Bose–Hubbard model on the body-centred cubic lattice at fixed chemical potential: moment bootstrap

Each site of the infinite body-centred cubic lattice holds any number of bosons, n = b†b. A site has 8 neighbours.
H = −Σ_⟨ij⟩ (b_i†b_j + h.c.) + 20 Σ n_i(n_i − 1) − Σ n_i.
Bound e, the lowest energy per site over all particle numbers.

Bounds and proved ranges are rounded outwards (lower ends down, upper ends up). Gaps come from the rounded bounds.

For a first lower bound, dropping (b_i − b_j)†(b_i − b_j) ≥ 0 from every bond leaves 20n(n − 1) − 9n on each site. For n = 0, 1, 2, … this convex function starts 0, −9, 22, 93, so e ≥ −9.

Trial states give the upper bounds −3.062 from a mean-field product with ⟨n⟩ = 0.63 and |⟨b⟩| = 0.62; −3.086 from a product of clusters of 4 sites.

The bootstrap works with the moments of a large periodic lattice's ground state, which stays a ground state when averaged over the space group, complex conjugation and the global phase. Let 1 be a neighbour of site 0, and average over the choices. Then
e = −⟨n⟩ + 20⟨b†²b²⟩ − 8⟨b₀†b₁⟩.
Minimizing this under constraints that the ground state obeys gives a lower bound. For any operators O, the matrix ⟨O†O′⟩ is positive (positivity), and ⟨[H, O]⟩ = 0 (stationarity). As no O can lower the energy, the matrix G(O, O′) = ½⟨O†[H, O′] + O′†[H, O]⟩ is positive too (stability). For example,
G(b, b) = ⟨n⟩ − 40⟨b†²b²⟩ + 8⟨b₀†b₁⟩
G(b†, b†) = −1 + 79⟨n⟩ + 40⟨b†²b²⟩ − 8⟨b₀†b₁⟩
G(n, n) = 8⟨b₀†b₁⟩
G(b², b²) = −38⟨b†²b²⟩ − 80⟨b†³b³⟩ + 16⟨b₀†²b₀b₁⟩
G(b†b², b†b²) = −39⟨b†²b²⟩ − 119⟨b†³b³⟩ − 40⟨b†⁴b⁴⟩ + 16⟨b₀†²b₀b₁⟩ + 8⟨b₀†³b₀²b₁⟩
G(b†², b†²) = 76 + 632⟨n⟩ + 518⟨b†²b²⟩ + 80⟨b†³b³⟩ − 32⟨b₀†b₁⟩ − 16⟨b₀†²b₀b₁⟩
G(b, b†b²) = −39⟨b†²b²⟩ − 40⟨b†³b³⟩ + 8⟨b₀†²b₀b₁⟩

The first rung is positivity for the operators 1, b₀², b₀³, and b, b† and n on site 0 and its 8 neighbours. Later rungs add stationarity and stability, which grow with the moments in use, and these groups of operators with their adjoints (not counting any that the first rung has):
hops (16 operators): b_i†b_j, n_j on bonds at site 0
cubics (82 operators): b_i, n_i b_i, n_i b_j, b_i†b_j² on the hops' bonds
pairs (33 operators): b_i², b_i b_j there
quartics (49 operators): b_i†²b_i², b_i†²b_i b_j, n_i n_j there
integers: ⟨O†(n₀ − m)(n₀ − m − 1)O′⟩ is positive, for m = 0…3 and O of degree 2 or less
Each dual certificate is checked in interval arithmetic. Its residual is controlled by a priori bounds ⟨b†ᵏbᵏ⟩ ≤ 1.3, 0.28, 0.13, 0.060, … for k = 1, 2, …, which follow from G(bᵏ, bᵏ) ≥ 0.

Each row keeps the earlier constraints. Where there was a choice, the first column shows the gap that each candidate would leave, and the best was taken. Gaps to −3.086 are relative to the size of the best trial state's hopping energy, which is 3.08.
gap if added | added | moments | largest matrix | e ≥ | gap | seconds (other candidates excluded)
– | first rung | 11 | 10 | −9.001 | 192% | 0.03
– | stationarity and stability | 18 | 10 | −9.001 | 192% | 0.03
hops 74%, cubics 21%, pairs 192%, quartics 192%, integers 191%* | cubics | 78 | 50 | −3.720 | 21% | 0.1
hops 20%, pairs 20%, quartics 20%, integers 18% | integers | 118 | 50 | −3.641 | 18% | 0.2
hops 17%, pairs 18%, quartics 18% | hops | 165 | 50 | −3.603 | 17% | 0.5
pairs 17%*, quartics 12% | quartics | 611 | 75 | −3.443 | 12% | 3
– | pairs | 611 | 75 | −3.439 | 11% | 4
The last rung has 36 stationarity equations. Its gap is 45% without stability, 17%* without quartics, 16% without hops, 13% without cubics, 12% without integers, 12% without pairs and still 11% without stationarity. An asterisk means that the solver stalled short of the optimum, and the entry is the best that was certified with those constraints or some of them.

Some optimal moments of the first and last rungs follow. They are uncertified, and quantities at an optimum use their unrounded values. Extremizing a moment on the last rung, with the energy held below the best trial state's, proves a range for it. A dash marks a first-rung moment that isn't in e, or a range that wasn't calculated.
moment | first rung | last rung | proved range
⟨n⟩ | 1.00 | 0.66 | 0.53 to 0.82
⟨b†²b²⟩ | 0.000 | 0.034 | 0.017 to 0.044
⟨b₀†b₁⟩ | 1.000 | 0.432 | 0.350 to 0.441
⟨n₀n₁⟩ | – | 0.401 | –
⟨b†³b³⟩ | – | 0.0005 | –
At the last optimum, G(b, b†b²)² ≤ G(b, b) G(b†b², b†b²) reads 0.560² ≤ 2.75 × 0.213. The density is strictly between 0 and 1, which excludes a Mott insulator of integer filling. In all, −3.439 ≤ e ≤ −3.086. Fitted to the last rung's moments, the operator A ≈ b₀ + 3.54n₀b₀ − 0.22 Σ_j b_j + 0.027n₀ Σ_j b_j − 0.068 Σ_j n_j b_j has ⟨A†A⟩ = 0.0040 before rounding, against 0.66 for its first term alone, so its square is a nearly tight constraint.